The transverse-field Ising model on a polyhedron of 4 triangles, 4 quadrilaterals and 4 hexagons, at Γ = 3

With Pauli matrices on 16 sites, H = C − Γ Σ Xᵢ and C = Σ J ZᵢZⱼ over 26 bonds:
J = 2 on 5–9, 5–13, 11–12, 12–15
J = 1 on 1–2, 1–11, 2–4, 3–4, 3–13, 6–7, 6–8, 7–16, 8–9, 9–12, 10–11, 12–13, 14–15, 15–16
J = −1 on 1–10, 2–3, 4–5, 5–6, 7–8, 9–10, 13–14, 14–16
Bound the lowest energy E₀.

Bounds are rounded outwards (lower ones down, upper ones up), and the values g(b) are rounded down before they are summed. Errors come from the printed bounds.

C is least, −22, in 4 configurations, such as {2,3,7,8,9,11,13,15} down, which frustrates 3–13, 8–9, 9–10, 13–14. So −22 − 16×3 = −70 ≤ E₀ ≤ −48, the energy with every X = 1. Give each site half of its bonds' energy, of size at most ½Σ|J|. Xᵢ anticommutes with that, so E₀ ≥ −10×√(3² + 1.5²) − 2×√(3² + 2²) − 2×√(3² + 2.5²) − 2×√(3² + 3²) ≥ −57.048.

No off-diagonal element is positive, so E₀ ≥ min Hψ/ψ over configurations, for any ψ > 0 (Barta). Take ψ = r^(C/2) with r = 0.8603. If flipping site i raises C by 2bᵢ, then Hψ/ψ = Σ g(bᵢ) with g(b) = −b/2 − 3×0.8603ᵇ, which is at least −4.217 at b = 6, −3.914 at 5, −3.644 at 4, −3.411 at 3, −3.221 at 2, −3.081 at 1, −3 at 0, −2.988 at −1, −3.054 at −2, −3.212 at −3, −3.477 at −4, −3.867 at −5, −4.4 at −6. The worst configuration at 9 of the 21 values of C:
C | configurations | down spins of the worst | Hψ/ψ
−22 | 4 | {2,3,7,8,9,11,13,15} | 2g(6) + 2g(4) + 6g(3) + 6g(1) ≥ −54.674
−20 | 32 | {2,3,7,9,11,13,15} | 2g(6) + 2g(4) + 5g(3) + 6g(1) + g(−1) ≥ −54.251
−18 | 124 | {2,3,7,9,10,11,13,15} | 2g(6) + g(5) + g(4) + 3g(3) + g(2) + 6g(1) + 2g(−1) ≥ −53.908
−10 | 2320 | {2,3,5,7,8,9,11,13,15} | g(6) + 2g(4) + 4g(3) + 6g(1) + 2g(−3) + g(−6) ≥ −54.459
−8 | 3500 | {2,3,5,7,9,11,13,15} | g(6) + 2g(4) + 3g(3) + 5g(1) + 3g(−1) + g(−3) + g(−6) ≥ −53.719
−2 | 7800 | {2,3,7,8} | 6g(3) + 4g(1) + 2g(−1) + g(−2) + 2g(−4) + g(−6) ≥ −53.174
2 | 8132 | {2,3,5,7,8,9,11,12,13,15} | 4g(3) + 6g(1) + 2g(0) + 2g(−5) + 2g(−6) ≥ −54.664
6 | 5488 | {1,4,6,10} | 2g(3) + 7g(1) + g(0) + g(−1) + g(−3) + g(−4) + g(−5) + 2g(−6) ≥ −53.733
18 | 34 | {2,4,6,7,10,14} | 10g(−1) + 2g(−2) + 2g(−5) + 2g(−6) ≥ −52.522
The other 12 values of C give at least −54.096, so Barta's bound is E₀ ≥ −54.674.

The eigenvector certifies −51.36630 ≤ E₀ ≤ −51.36629. It has mean X ≈ 0.93, and weight ≈ 0.0022 on the 4 minima of C. Optimized Barta and Rayleigh bounds, with sizes counted after symmetry, and errors from that upper end relative to the 3.36629 that it gains below −48:
  log ψ ∝ C (1 parameter): −54.663 (97.9%) and −51.306 (1.8%)
  a weight per bond (13 parameters, 0.2 s): −53.397 (60%) and −51.310 (1.7%)
  + ZᵢZⱼ at distance 2 (34 parameters, 2 s): −51.941 (17%) and −51.3624 (0.12%)
  + all ZᵢZⱼ (64 parameters, 3 s): −51.739 (11%) and −51.3650 (0.038%)
  + any function of each bᵢ (79 parameters, 10 s): −51.509 (4.2%) and −51.3659 (0.012%)
Minimizing ⟨H⟩ subject only to ⟨O†O⟩ ≥ 0 needs no enumeration. It gives −51.576 (6.2%; 201 moments) with O spanned by 1 and single Paulis and −51.576 (6.2%; 518 moments) with bond ZZ too.

The two simple lower bounds at other fields, each retuned, with wC shared out among the sites and the rest bounded by C's minimum:
Γ | w | anticommutation ≥ | r | Barta ≥ | E₀ ≤
0.25 | 0.15 | −24.78 | 0.567 | −23.20 | −22.27
1 | 0.55 | −33.10 | 0.726 | −29.51 | −26.06
10 | 1 | −163.02 | 0.9517 | −162.12 | −160.96